Cluster expansion of a lattice gas on the square-kagome lattice: how to share the energy among clusters

The infinite square-kagome lattice has sites (−1,−1), (1,−1), (−1,1), (1,1) of type A and (3,0), (0,3) of type B, repeated with periods (6,0) and (0,6), with metric R² = x² + y². Each site has an occupation n = 0 or 1, and H = Σ V nᵢnⱼ + Σ W nᵢnⱼnₖ − Σ μ nᵢ, counting each pair once, with couplings labelled by symmetry class. W acts on every image of the triangle (1,−1), (3,0), (1,1) (2/3 per site).

class | R² | example | pairs per site
1 | 4 | (−1,1) to (1,1), A–A | 2/3
2 | 5 | (1,1) to (3,0), A–B | 4/3
4 | 16 | (1,1) to (5,1), A–A | 2/3

Bound the ground-state energy per site, E₀, for (V₁, V₂, V₄, W, μ) = (3, 1, −1, −1, 1), (3, 2, 2, −1, 2) and (5, −1, 1, −2, 6).

With spatial averages θ = ⟨n⟩, P = ⟨nᵢnⱼ⟩ and T = ⟨nᵢnⱼnₖ⟩, the energy per site is E = (2/3)V₁P₁ + (4/3)V₂P₂ + (2/3)V₄P₄ + (2/3)WT − (2/3)μθ_A − (1/3)μθ_B. If a cluster's energy ε averages to E over its symmetry images, then E₀ ≥ min ε. Equal shares divide each coefficient by the number of such terms in the cluster. Optimized shares, from a linear program, move weight between terms that are congruent under the lattice's symmetries. Consistent marginals also allow differences of congruent products that are not in H, which average to zero too. Every bound is checked exactly on all states. The clusters need not be nested, and a site's letter also stands for its value.

sites | cluster | terms in θ_A, θ_B, P₁, P₂, P₄, T | states up to symmetry
5 | a (1,−1), b (5,−1), c (3,0), d (1,1), e (5,1) | 4, 1, 2, 4, 2, 2 | 14
7 | a (1,−1), b (5,−1), c (3,0), d (1,1), e (5,1), f (1,5), g (5,5) | 6, 1, 2, 4, 5, 2 | 72
9 | a (1,−5), b (5,−5), c (1,−1), d (5,−1), e (3,0), f (1,1), g (5,1), k (1,5), l (5,5) | 8, 1, 2, 4, 8, 2 | 152
11 | a (−1,−1), b (1,−1), c (5,−1), d (3,0), e (−1,1), f (1,1), g (5,1), k (0,3), l (−1,5), m (1,5), o (5,5) | 9, 2, 6, 8, 6, 4 | 1088

The 5-site cluster can be checked by hand. The table below lists its states up to symmetry, with their sums of the terms in θ_A, θ_B, P₁, P₂, P₄, T, and their energies.
For (3, 1, −1, −1, 1), equal shares for (θ_A, θ_B, P₁, P₂, P₄, T) are (−1/6, −1/3, 1, 1/3, −1/3, −1/3), which gives ε₁ ≥ −2/3.
For (3, 2, 2, −1, 2), equal shares are (−1/3, −2/3, 1, 2/3, 2/3, −1/3), which gives ε₂ ≥ −2/3.
For (5, −1, 1, −2, 6), equal shares are (−1, −2, 5/3, −1/3, 1/3, −2/3), which gives ε₃ ≥ −14/3.

abcde | sums of its terms | 6ε₁ | 3ε₂ | 3ε₃
00000 | 0, 0, 0, 0, 0, 0 | 0 | 0 | 0
00001 | 1, 0, 0, 0, 0, 0 | −1 | −1 | −3
00011 | 2, 0, 0, 0, 1, 0 | −4 | 0 | −5
00100 | 0, 1, 0, 0, 0, 0 | −2 | −2 | −6
00101 | 1, 1, 0, 1, 0, 0 | −1 | −1 | −10
00111 | 2, 1, 0, 2, 1, 0 | −2 | 2 | −13
01001 | 2, 0, 1, 0, 0, 0 | 4 | 1 | −1
01010 | 2, 0, 0, 0, 0, 0 | −2 | −2 | −6
01011 | 3, 0, 1, 0, 1, 0 | 1 | 2 | −3
01101 | 2, 1, 1, 2, 0, 1 | 4 | 2 | −11
01110 | 2, 1, 0, 2, 0, 0 | 0 | 0 | −14
01111 | 3, 1, 1, 3, 1, 1 | 3 | 5 | −14
11011 | 4, 0, 2, 0, 2, 0 | 4 | 6 | 0
11111 | 4, 1, 2, 4, 2, 2 | 6 | 10 | −14

For (3, 1, −1, −1, 1), take particles only where x + y ≡ 0 mod 4 (12-site cell). Its moments (θ_A, θ_B, P₁, P₂, P₄, T) are (1/2, 0, 0, 0, 1/2, 0), so E₀ ≤ −2/3. The table gives a lowest state of each cluster under equal shares, and its lower bounds. Gaps, in brackets, are relative to the ordering energy (a uniformly random configuration’s energy minus this one’s), 1/12 + 2/3 = 3/4. Consistent marginals gain nothing over optimized shares on these clusters. An entry “same” repeats the bound to its left.

sites | lowest state | equal | optimized
5 | 00011 | −2/3 | same
7 | 0001111 | −44/45 (41%) | −2/3
9 | 110001111 | −11/12 (33%) | −2/3
11 | 10000110011 | −22/27 (20%) | −2/3

So E₀ = −2/3. On 7 sites equal shares pick 0001111, which, averaged over the cluster's symmetries, gives ⟨a⟩ = 0 but ⟨f⟩ = 1, although these are congruent.

For (3, 2, 2, −1, 2), take vacancies on type A and particles on type B. Its moments are (0, 1, 0, 0, 0, 0), so E₀ ≤ −2/3. Gaps, in brackets, are relative to the ordering energy, 5/12 + 2/3 = 13/12. Consistent marginals gain nothing over optimized shares on these clusters.

sites | lowest state | equal | optimized
5 | 00100 | −2/3 | same
7 | 0010001 | −8/9 (21%) | −2/3
9 | 010010001 | −1 (31%) | −2/3
11 | 10010001001 | −26/27 (27%) | −2/3

So E₀ = −2/3. On 7 sites equal shares pick 0010001, which gives ⟨d⟩ = 0 but ⟨f⟩ = 1/2.

For (5, −1, 1, −2, 6), take vacancies only where x + y ≡ 1, 2 mod 3 (6-site cell). Its moments are (1/2, 1, 0, 1/2, 0, 0), so E₀ ≤ −14/3. Gaps, in brackets, are relative to the ordering energy, −5/2 + 14/3 = 13/6. Consistent marginals gain nothing over optimized shares on these clusters.

sites | lowest state | equal | optimized
5 | 01110 | −14/3 | same
7 | 0111011 | −76/15 (18%) | −14/3
9 | 110111011 | −16/3 (31%) | −14/3
11 | 01111111111 | −16/3 (31%) | −14/3

So E₀ = −14/3. On 7 sites equal shares pick 0111011, which gives ⟨ab⟩ = 0 but ⟨fg⟩ = 1.

The linear programs for the two largest clusters took 0.06 s on 9 sites and 0.4 s on 11 sites.